Closed-form bounds for an acyclic C₁₄H₁₆ non-Kekulé diradical in the Hubbard model

The molecule is C₁₄H₁₆, with the SMILES [CH2]C(=C)C=CC=CC(=C)C=CC([CH2])=C. Its 14 carbons, numbered in that order, have one π orbital each, and the 13 bonds are 1–2–3, 4–5–6–7–8–9, 10–11–12–13, 2–4, 8–10 and 12–14. The Hamiltonian is H = −t Σ hᵢⱼ + U Σ nᵢ↑nᵢ↓, where hᵢⱼ = Σσ (c†ᵢσ cⱼσ + h.c.) hops along a bond. Here t = 1 and U = 2.4, so energies are in units of t.

We bracket E₀, the lowest energy of this finite lattice model with 14 π electrons, from the bond graph and its spectrum. Working figures are rounded, while bounds come from interval arithmetic.

Bounds are rounded outwards (lower ones down, upper ones up), and working figures to the nearest. Gaps and percentages come from the printed bounds, and a percentage after “at least” is rounded down.

The graph is bipartite, with the eight atoms 1, 3, 4, 6, 8, 11, 13 and 14 on one sublattice and six on the other, so by Lieb's theorem the ground state has spin 1. Its adjacency matrix A has two zero eigenvalues, and the others are ±x, where y = x² solves y⁶ − 13y⁵ + 63y⁴ − 139y³ + 135y² − 46y + 4 = 0. So x = 2.0761, 1.9109, 1.6991, 1.2648, 0.6487 and 0.3616. Dropping the repulsion gives E₀ ≥ −2Σx ≥ −15.923.

At half filling the repulsion equals 1.2Σ(nᵢ − 1)². Shared equally among each atom's bonds, it leaves 13 dimers, whose lowest states are singlets at w/2 − √(w²/4 + 4), with w the mean of 2.4/degree over the two ends.

degrees | bonds | w | energy ≥
1 and 3 | 5 | 8/5 | −1.3541
2 and 2 | 4 | 6/5 | −1.4881
2 and 3 | 4 | 1 | −1.5616

These add up to −18.9693, worse than dropping the repulsion. Give each atom all of its repulsion and half of each hop. Its d neighbours act as one orbital with hopping √d/2, so that star's lowest energy is 0.6 − √(0.36 + d). With five of degree 1, six of degree 2 and three of degree 3, E₀ ≥ −5×0.5662 − 6×0.9363 − 3×1.2331 = −12.1481.

Langer and Mattis's bound splits H − 8.4 by spin, into two copies of Tσ + 0.6Σsᵢ(nᵢσ − ½), where Tσ is one spin's hopping and sᵢ = 2nᵢ,−σ − 1 = ±1 is conserved. With s the diagonal matrix of those signs, each is at least −½tr√(A² + 0.36 − 0.6(As + sA)). Changing sign on one sublattice reverses only the last term, so by concavity it can be dropped:
E₀ ≥ 8.4 − tr√(A² + 0.36) ≈ 8.4 − 2(2.1611 + 2.0029 + 1.8019 + 1.3999 + 0.8836 + 0.7005) − 2×0.6 = −10.6998, and the certified bound is E₀ ≥ −10.700.

For upper bounds, let the two spins fill the negative levels of −A with opposite staggered potentials ±Δ. At Δ = 0.7, with ω = √(x² + Δ²), each eigenvalue ±x contributes −x²/ω to the hopping energy and Δ/ω to the total staggered moment.

x | eigenvalues | ω | x²/ω | Δ/ω
2.0761 | 2 | 2.1909 | 1.9673 | 0.3195
1.9109 | 2 | 2.0351 | 1.7943 | 0.3440
1.6991 | 2 | 1.8376 | 1.5710 | 0.3809
1.2648 | 2 | 1.4456 | 1.1066 | 0.4842
0.6487 | 2 | 0.9544 | 0.4409 | 0.7334
0.3616 | 2 | 0.7879 | 0.1660 | 0.8884
0.0000 | 2 | 0.7000 | 0.0000 | 1.0000

The hopping energy is −14.0922, and the moment per atom is m = 0.59291. Each atom's double occupancy is (1 − mᵢ²)/4, and uneven moments only lower the total, so this spin-density wave's repulsion is at most 8.4(1 − m²) ≈ 5.4470, and E₀ ≤ −8.645. A self-consistent unrestricted determinant reaches −8.815, with |n↑ − n↓| = 0.77 (1, 3, 13, 14), 0.73 (9), 0.54 (4), 0.52 (7, 11), 0.50 (10), 0.47 (5, 6), 0.38 (8) and 0.37 (2, 12) on the atoms in brackets.

A product of singlets puts the two-electron ground state on 2–3, 4–5, 6–7, 8–9, 10–11 and 12–14 (1.2 − √5.44 = −1.1324 each), and leaves one electron on each of atoms 1 and 13. The other seven bonds average to zero, so E₀ ≤ −6.794.

With the unrestricted determinant, −10.700 ≤ E₀ ≤ −8.815, a gap of 21% of that state's binding energy from separate atoms. A matrix-product state of bond dimension 200 reaches −9.767, so at least 50% of that gap is on the upper side. Redoing the closed-form constructions at other U gives:

U | E₀ ≥ | ≤ spin-density wave | ≤ product of singlets | gap to the best of these
0.5 | −14.526 | −14.219 | −10.593 | 2.2%
1 | −13.320 | −12.553 | −9.369 | 6.1%
2 | −11.356 | −9.606 | −7.416 | 18%
4 | −8.601 | −5.947 | −4.970 | 45%
8 | −5.550 | −3.177 | −2.832 | 75%
16 | −3.099 | −1.615 | −1.477 | 92%